An infinite flat honeycomb sheet of MgTe, with a cell of 8.5 bohr and model ions

The sheet has two axes of 8.5 bohr at 120°, and each cell holds Mg at (1/3, 2/3, 0) and Te at (2/3, 1/3, 0), given as two fractions of those axes and a height z in bohr. The atoms are clamped model ions, with Z = 2, r_c = 1.3 for Mg, and Z = 6, r_c = 1 for Te. They repel as point charges, and attract an electron by −Z[erf(2r/r_c + 2) + erf(2r/r_c − 2)]/2r. Electrons, N = 8 per cell, move in all of three-dimensional space with kinetic energy p²/2 and repulsion 1/r (atomic units). Bound the ground-state energy per cell, e, in the limit of large periodic supercells.

Bounds are rounded outwards (lower ones down, upper ones up). Gaps and percentages come from the printed numbers.

From below. Replace the repulsion by erf(r/s)/r with s = 1.8, which is smaller and has a positive Fourier transform. Its energy then lies above its tangent at any reference charge (Onsager). Neutralize each ion by Gaussian clouds ∝ exp(−r²/w²), with the charges Mg 2 (w = 3); Te 6 (w = 1.9). The electrons become independent, and a cloud of charge q adds q erf(r/√(w² + s²))/r to its ion's potential, which makes it short-ranged:

r | 0.5 | 1 | 2 | 3 | 5
Mg | 0.48 | 0.11 | −0.35 | −0.15 | −0.017
Te | 1.6 | −0.53 | −0.83 | −0.21 | −0.0083

The constants per cell are −N/(s√π) = −2.508 for the electrons' self-energy, −6.770 for the clouds', and 0.614 from the leftover repulsions Σqq′ erfc(d/√(w² + w′² + s²))/d between sites at distance d. They come from these pairs, at unrounded d:

pair | d | number per cell | energy
Mg–Te | 4.907 | 3 | 0.596
Mg–Mg | 8.500 | 3 | 0.013
Te–Te | 8.500 | 3 | 0.003
Mg–Te | 9.815 | 3 | 0.002
others | – | – | 3×10⁻⁵

Neumann walls can only lower the levels, so cut space at a centred slab of thickness 11. Outside it the potential exceeds −0.014, so nothing there lies below the Fermi level, −0.177. Each screened ion's potential is negative from the walls on, so adding its mirror images lowers the potential inside and makes it periodic. Those bands are certified with 1343 cosine and plane waves, where a Schur complement for the others costs 0.0037, and on 100 k-points, where concavity in k costs 0.0097. With both allowances they sum to at least −2.404, and the occupied ones, with all but the farthest waves' part of that complement, are:

band | parity | near k = 0 | sampled range | electrons | energy
1 | even in z | −0.543 | −0.543 to −0.530 | 2 | −1.069
2 | even in z | −0.205 | −0.275 to −0.205 | 2 | −0.512
3 | even in z | −0.205 | −0.245 to −0.205 | 2 | −0.445
4 | odd in z | −0.198 | −0.198 to −0.177 | 2 | −0.368
The energies total −2.394. Concavity, the farthest waves and rounding take off another 0.010.

From above. Take Bloch orbitals that vanish on the walls (1222 waves, periodic parts frozen around each of 25 k-points). Confining the electric field to the slab can only raise its energy (Thomson), which bounds the electrostatics by an Ewald sum over mirror images, whose cores only repel. The freezing damps exchange at separation r by no more than a factor 1 − (r/20)², and what lies beyond is negative and dropped.

trial state | kinetic | ions and Hartree ≤ | exchange ≤ | e ≤ | time
unpolarized | 2.918 | −9.939 | −2.062 | −9.08 | 6 s

The lower bound depends on the clouds as follows, each with its own s. The sums list the three constants in the order above, and gaps are relative to the trial state's exchange energy.

clouds | s | constants + bands | e ≥ | gap to −9.08, over 2.062 | time
points (w = 0) | 2.6 | −1.736 − 8.680 + 0.056 − 1.814 | −12.18 | 150% | 3 s
Mg 2 (w = 3); Te 6 (w = 1.9) | 1.8 | −2.508 − 6.770 + 0.614 − 2.404 | −11.07 | 97% | 2 s

At fixed clouds, s trades two losses, measured here in the best trial state: the dropped repulsion erfc(r/s)/r, mirror images included, and the energy of the density's fluctuations about its mean.

s | dropped repulsion | fluctuations | constants + bands | e ≥
0.81 | 0.183 | 3.67 | −5.572 − 7.760 + 0.424 − 0.502 | −13.41
1.3 | 0.471 | 1.75 | −3.472 − 7.313 + 0.499 − 1.142 | −11.43
1.8 | 0.888 | 0.985 | −2.508 − 6.770 + 0.614 − 2.404 | −11.07
2.2 | 1.29 | 0.670 | −2.052 − 6.321 + 0.736 − 3.632 | −11.27
2.7 | 1.85 | 0.443 | −1.672 − 5.781 + 0.930 − 5.263 | −11.79

The walls can also be moved in. The spreads are the electrons' uncertified rms z.

slab | potential outside ≥ | e ≥ (Neumann) | spread | e ≤ (Dirichlet) | spread
7 | −0.20 | −11.27 | 1.50 | −8.83 | 1.29
9 | −0.052 | −11.10 | 1.48 | −9.04 | 1.43
11 | −0.014 | −11.07 | 1.46 | −9.08 | 1.50

So −11.07 ≤ e ≤ −9.08, a gap of 0.249 per electron. Per cell it is 97% of the trial exchange energy and 22% of the upper bound's size. Narrowing the slab to 7 costs 0.20 below and 0.25 above. At s = 1.8 the two losses make up 44.6% and 49.5% of the gap, and the band sum's allowances 0.7%, which leaves 5.2% for the rest.